Exactly solvable pieces for the mixed-spin (1/2, 5/2) Heisenberg model on the diamond-decorated Union Jack lattice, J = (−1, −1/2, 3/4, 2/3, 1/2)

Spins 1/2 (A, B and D sites) and 5/2 (C sites) sit on the infinite Union Jack lattice with every bond replaced by a bonded pair of sites, each joined to both its ends. Its 2D cell has 14 sites (A, B, C1 to C4, D1 to D8), and C1(0,1) is C1 shifted by (0,1) cells. Each cell's 30 bonds form five symmetry classes:
class 1, J₁ = −1: A–C1, A–C1(0,1), A–C2, A–C2(1,0), A–C3, A–C3(1,0), A–C4, A–C4(0,1) (making a connected net)
class 2, J₂ = −1/2: C1–C4, C2–C3 (making dimers)
class 3, J₃ = 3/4: A–D1, A–D2, A–D3, A–D4, A–D5, A–D6(1,1), A–D7(1,1), A–D8 (making eight-arm stars)
class 4, J₄ = 2/3: B–D1(0,−1), B–D2(0,−1), B–D3(−1,0), B–D4(−1,0), B–D5, B–D6, B–D7, B–D8 (making eight-arm stars)
class 5, J₅ = 1/2: D1–D2, D3–D4, D5–D8, D6–D7 (making dimers)
H = Σ J Sᵢ·Sⱼ counts each bond once, with ħ = 1. Bound the ground-state energy per site, e.

Decimal bounds are rounded outwards (lower ones down, upper ones up). Gaps and percentages come from the printed numbers.

Let cₖ be the mean of ⟨S·S⟩ over class k. The classes have 4/7, 1/7, 4/7, 4/7 and 2/7 bonds per site, so e = −(4/7)c₁ − (1/14)c₂ + (3/7)c₃ + (8/21)c₄ + (1/7)c₅. An operator inequality on a small piece, averaged over its symmetry copies, constrains c₁, c₂, c₃, c₄ and c₅ in any state. Minimizing e under such constraints gives a lower bound. A piece's sites are numbered as listed, and a sum of spins shares its letter with its quantum number.

Single bonds allow −7/4 ≤ c₁ ≤ 5/4 for spins 1/2 and 5/2, −35/4 ≤ c₂ ≤ 25/4 for spins 5/2 and 5/2 and −3/4 ≤ c₃, c₄, c₅ ≤ 1/4 for spins 1/2 and 1/2, so e ≥ −15/8, with the optimum c = (5/4, 25/4, −3/4, −3/4, −3/4).

Stars.
(a) On the three-arm star {D1, A, D2, B(0,1)}, K = S₂+S₃+S₄ and T = S₁+K give S₁·K = (1/2)T(T+1) − (1/2)K(K+1) − 3/8, with minimum −5/4 at (K, T) = (3/2, 1) (next −3/4 at (1/2, 0), then 1/4 at (1/2, 1)). Its bonds 1–2 (class 3), 1–4 (class 4) and 1–3 (class 5) give c₃ + c₄ + c₅ ≥ −5/4, which the last optimum's −9/4 violates.
(b) On the eight-arm star {A, D1, D2, D3, D4, D5, D8, D6(1,1), D7(1,1)}, K = S₂+…+S₉ and T = S₁+K give S₁·K = (1/2)T(T+1) − (1/2)K(K+1) − 3/8, with minimum −5/2 at (K, T) = (4, 7/2) (next −2 at (3, 5/2), then −3/2 at (2, 3/2)). Its eight bonds of class 3 give 8c₃ ≥ −5/2, which the last optimum's −6 violates.
(c) The eight-arm star {B, D5, D6, D7, D8, D1(0,−1), D2(0,−1), D3(−1,0), D4(−1,0)} has the levels of (b). Its eight bonds of class 4 give 8c₄ ≥ −5/2, which the last optimum's −6 violates.
By c₁ ≤ 5/4, c₂ ≤ 25/4, (a), (b) and (c), e = (4/7)(−c₁) + (1/14)(−c₂) + (1/7)(c₃ + c₄ + c₅) + (1/28)(8c₃) + (5/168)(8c₄) ≥ −5/7 − 25/56 − 5/28 − 5/56 − 25/336 = −505/336, now at c = (5/4, 25/4, −5/16, −5/16, −5/8).

Simplices.
(d) On the triangle {D1, D2, B(0,1)}, T = S₁+S₂+S₃ gives S₁·S₂ + S₁·S₃ + S₂·S₃ = (1/2)T(T+1) − 9/8, with minimum −3/4 at T = 1/2 (next 3/4 at 3/2). Its bonds 1–3, 2–3 (class 4) and 1–2 (class 5) give 2c₄ + c₅ ≥ −3/4, which the last optimum's −5/4 violates.
By c₁ ≤ 5/4, c₂ ≤ 25/4, (b), (c) and (d), e = (4/7)(−c₁) + (1/14)(−c₂) + (3/56)(8c₃) + (1/84)(8c₄) + (1/7)(2c₄ + c₅) ≥ −5/7 − 25/56 − 15/112 − 5/168 − 3/28 = −481/336, now at c = (5/4, 25/4, −5/16, −5/16, −1/8).

Complete multipartite pieces gain nothing, as c = (5/4, 25/4, −5/16, −5/16, −1/8) still satisfies both inequalities kept for these pieces: 2c₃ + 2c₄ ≥ −2, from equal weights on the square {A, B, D5, D8} (opposite corners first); and 4c₁ ≥ −6, from equal weights on the square {A, A(1,0), C2(1,0), C3(1,0)} (opposite corners first).

Pieces with weighted inner bonds.
(e) On the four-triangle windmill {B, D5, D8, D6, D7, D1(0,−1), D2(0,−1), D3(−1,0), D4(−1,0)}, K = S₂+S₃, L = S₄+S₅, M = S₆+S₇, N = S₈+S₉, P = K+L+M+N and T = S₁+P give 2S₁·P + S₈·S₉ + S₆·S₇ + S₄·S₅ + S₂·S₃ = T(T+1) − P(P+1) + (1/2)N(N+1) + (1/2)M(M+1) + (1/2)L(L+1) + (1/2)K(K+1) − 15/4, with minimum −4 at (K, L, M, N, P, T) = (0, 0, 0, 1, 1, 1/2), (0, 0, 1, 1, 2, 3/2), (0, 1, 1, 1, 3, 5/2) and (1, 1, 1, 1, 4, 7/2) (next −3), up to swapping like groups of sites. Its eight class-4 and four class-5 bonds, counted with their weights, give 16c₄ + 4c₅ ≥ −4, which the last optimum's −11/2 violates.
(f) The four-triangle windmill {A, D1, D2, D3, D4, D5, D8, D6(1,1), D7(1,1)} has the levels of (e). Its eight class-3 and four class-5 bonds, counted with their weights, give 16c₃ + 4c₅ ≥ −4, which the last optimum's −11/2 violates.
By c₁ ≤ 5/4, c₂ ≤ 25/4, (b), (e) and (f), e = (4/7)(−c₁) + (1/14)(−c₂) + (5/168)(8c₃) + (1/42)(16c₄ + 4c₅) + (1/84)(16c₃ + 4c₅) ≥ −5/7 − 25/56 − 25/336 − 2/21 − 1/21 = −463/336, now at c = (5/4, 25/4, −5/16, −5/16, 1/4).

Trial states give upper bounds.
Put D1, D2, D3, D4, D5, D6, D7 and D8 down and A, B, C1, C2, C3 and C4 up in every cell. Then 0 of 8, 0 of 2, 8 of 8, 8 of 8 and 0 of 4 bonds are antiparallel, so c = (5/4, 25/4, −1/4, −1/4, 1/4) and e ≤ −223/168 < −1.3273.
On each antiparallel bond of class 4, with i up and j down, now apply exp(−2iθ SˣᵢSʸⱼ), and write s = sin θ, u = cos θ. These gates commute, and a partner of spin S shortens a site's mean spin by u^(2S). Summing 2S over a site's partners gives m = 0 (A, C1, C2, C3, C4), 8 (B) and 1 (D1, D2, D3, D4, D5, D6, D7, D8). With g = uᵐ⁻¹, a gated bond's ⟨S·S⟩ is multiplied by gᵢgⱼ + s(gᵢ + gⱼ), and any other's by u^(2S) for each partner that its ends don't share:
  c₁ = 5/4
  c₂ = 25/4
  c₃ = −(1/4)u
  c₄ = −(1/4)u⁷ − (1/4)s − (1/4)su⁷
  c₅ = 1/4
At s = 0.21, c ≈ (1.25, 6.25, −0.2444, −0.3108, 0.25) and e ≤ −1.3481.

Each row keeps the pieces above it, except in the last column. Gaps run from the exact fractions above to the −1.3481 of the gated state, relative to its magnitude.
pieces added | inequalities kept for these pieces (the strongest for each left side) | e ≥ | gap | e ≥ from these and single bonds
single bonds | 10 | −1.8750 | 39% | −1.8750
stars | 10 | −1.5030 | 11% | −1.5030
simplices | 3 | −1.4316 | 6.2% | −1.5298
complete multipartite pieces | 2 | −1.4316 | 6.2% | −1.6846
pieces with weighted inner bonds | 38 | −1.3780 | 2.2% | −1.3780
The last column also rests on:
  2c₃ + c₅ ≥ −3/4, from equal weights on the triangle {A, D1, D2}
  for simplices, e = (4/7)(−c₁) + (1/14)(−c₂) + (11/42)(−c₅) + (4/21)(2c₄ + c₅) + (3/14)(2c₃ + c₅) ≥ −5/7 − 25/56 − 11/168 − 1/7 − 9/56 = −257/168
  for complete multipartite pieces, e = (4/7)(−c₁) + (1/14)(−c₂) + (1/21)c₃ + (1/7)c₅ + (4/21)(2c₃ + 2c₄) ≥ −5/7 − 25/56 − 1/28 − 3/28 − 8/21 = −283/168
  for pieces with weighted inner bonds, e = (4/7)(−c₁) + (1/14)(−c₂) + (5/84)(−c₅) + (1/42)(16c₄ + 4c₅) + (3/112)(16c₃ + 4c₅) ≥ −5/7 − 25/56 − 5/336 − 2/21 − 3/28 = −463/336
Of the inequalities kept in all rows together, 44 aren't printed above, as no bound in the table needs them.

So −1.3780 ≤ e ≤ −1.3481. The gated state leaves slack 0 in c₁ ≤ 5/4, 0 in c₂ ≤ 25/4, 0.5448 in (b), 0.0272 in (e) and 1.0896 in (f). Multiplied by 4/7, 1/14, 5/168, 1/42 and 1/84, that is 0%, 0%, 54%, 2% and 43% of the gap of 0.0299 (99% in all, owing to rounding). With e ≤ −1.3481, single bonds and the lettered inequalities force c₁ ≥ 1.197; c₂ ≥ 5.831; −0.313 ≤ c₃ ≤ −0.187; −0.313 ≤ c₄ ≤ −0.187; c₅ ≥ −0.252.

Varying J₅ alone also uses:
  2c₃ + c₅ ≥ −3/4, as above
The bound is then a broken line:
J₅ | optimal c | e ≥
0 to 17/24 | (5/4, 25/4, −5/16, −5/16, 1/4) | −475/336 + (1/14)J₅
17/24 to 17/12 | (5/4, 25/4, −1/8, −1/8, −1/2) | −53/42 − (1/7)J₅
17/12 to 2 | (5/4, 25/4, 0, 0, −3/4) | −65/56 − (3/14)J₅